Two electrons in F₂H₂¹⁸⁺, with neighbouring nuclei 0.4 bohr apart

Nuclei of charges 1, 9, 9 and 1 are fixed in that order on a line, 0.4 bohr apart. In atomic units and in the continuum, an electron has h = −∇²/2 − Σ Zₖ/rₖ. Bound the lowest level E of H = h₁ + h₂ + 1/r₁₂.

Final and intermediate bounds are rounded outwards (lower ones down, upper ones up). Gaps come from the printed bounds.

1. The united atom. Sharing the kinetic energy and the repulsion as 1/20, 9/20, 9/20, 1/20 makes H an average of ions of charge 20. Their bare ground state has ⟨r₁₂⟩ = 7/64, so Bazley's projection gives E ≥ −400 + min(64/7, 150) = −2736/7 ≥ −390.9.

2. The two lowest levels e₁ and e₂ of h. With K = (κ² − ∇²)/2, each 1/rₖ is K/κ on e^(−κrₖ) and at most K/(2κ) on its K-orthogonal complement (Coulomb Sturmians). In K's inner product their normalized overlap is S = (1 + κd)e^(−κd) at distance d. So h's nth level is at least −κ²/2 if Σ Zₖ + λₙ ≤ 2κ, where λₙ is the nth largest eigenvalue of SₖₗZₗ.
At κ = 14.7, S is at most 0.0193 (d = 0.4), 0.0001 (d = 0.8) and 0.0001 (d = 1.2), and λ₁ is at most the largest row sum with the weights 0.021, 1, 1, 0.021:
nuclei 1 and 4: 1 + (9·0.0193 + 9·0.0001 + 0.021·0.0001)/0.021 ≤ 9.315
nuclei 2 and 3: 9 + 9.021·0.0193 + 0.021·0.0001 ≤ 9.175
As 20 + 9.315 ≤ 2·14.7, e₁ ≥ −14.7²/2 ≥ −108.1.
At κ = 14.5, S, rounded up by less than 0.001, is 0.021, 0.001 and 0.001, and by interlacing λ₂ is at most the largest absolute row sum after subtracting 0.020 from every S:
nuclei 1 and 4: 0.98 + 9·0.001 + 9·0.02 + 0.02 = 1.189
nuclei 2 and 3: 9·0.98 + 10·0.001 + 0.02 = 8.85
As 20 + 8.85 ≤ 2·14.5, e₂ ≥ −105.2. Without repulsion, E ≥ −2·108.1 = −216.2.

3. Projecting on the unknown orbital. With Δ = e₂ − e₁, the dipole sum rule limits each coordinate's variance in h's ground state to 1/(2Δ), so ⟨r₁₂⟩ ≤ √(3/Δ) for two electrons in it. Bazley's bound 2e₁ + min(√(Δ/3), Δ) rises with both levels, so their lower bounds may stand in.
E ≥ −2·108.1 + min(√(2.9/3), 2.9) ≥ −215.3.

4. A trial state. Put both electrons in e^(−s) at nucleus 2, with s = 9r. Its kinetic energy is (1/2)·9², its self-repulsion is (5/8)·9, and its potential is 9·v(s), with v = 1/s − (1/s + 1)e^(−2s).
Charge 9 at the centre: v = 1.
Charge 10 at distance 0.4: s = 3.6 and v ≥ 0.27682.
Charge 1 at distance 0.8: s = 7.2 and v ≥ 0.13888.
So E ≤ 9² − 18·(9 + 10·0.27682 + 0.13888) + (5/8)·9 ≤ −127.7.

Result: −215.3 ≤ E ≤ −127.7. Relative to the trial state's total binding, 127.7, the gaps are 206% (united atom), 69.3% (no repulsion) and 68.6% (sum rule). A Gaussian basis gives e₁ ≈ −71.3 and e₂ ≈ −60.6 (uncertified), with which step 3 would give −140.7.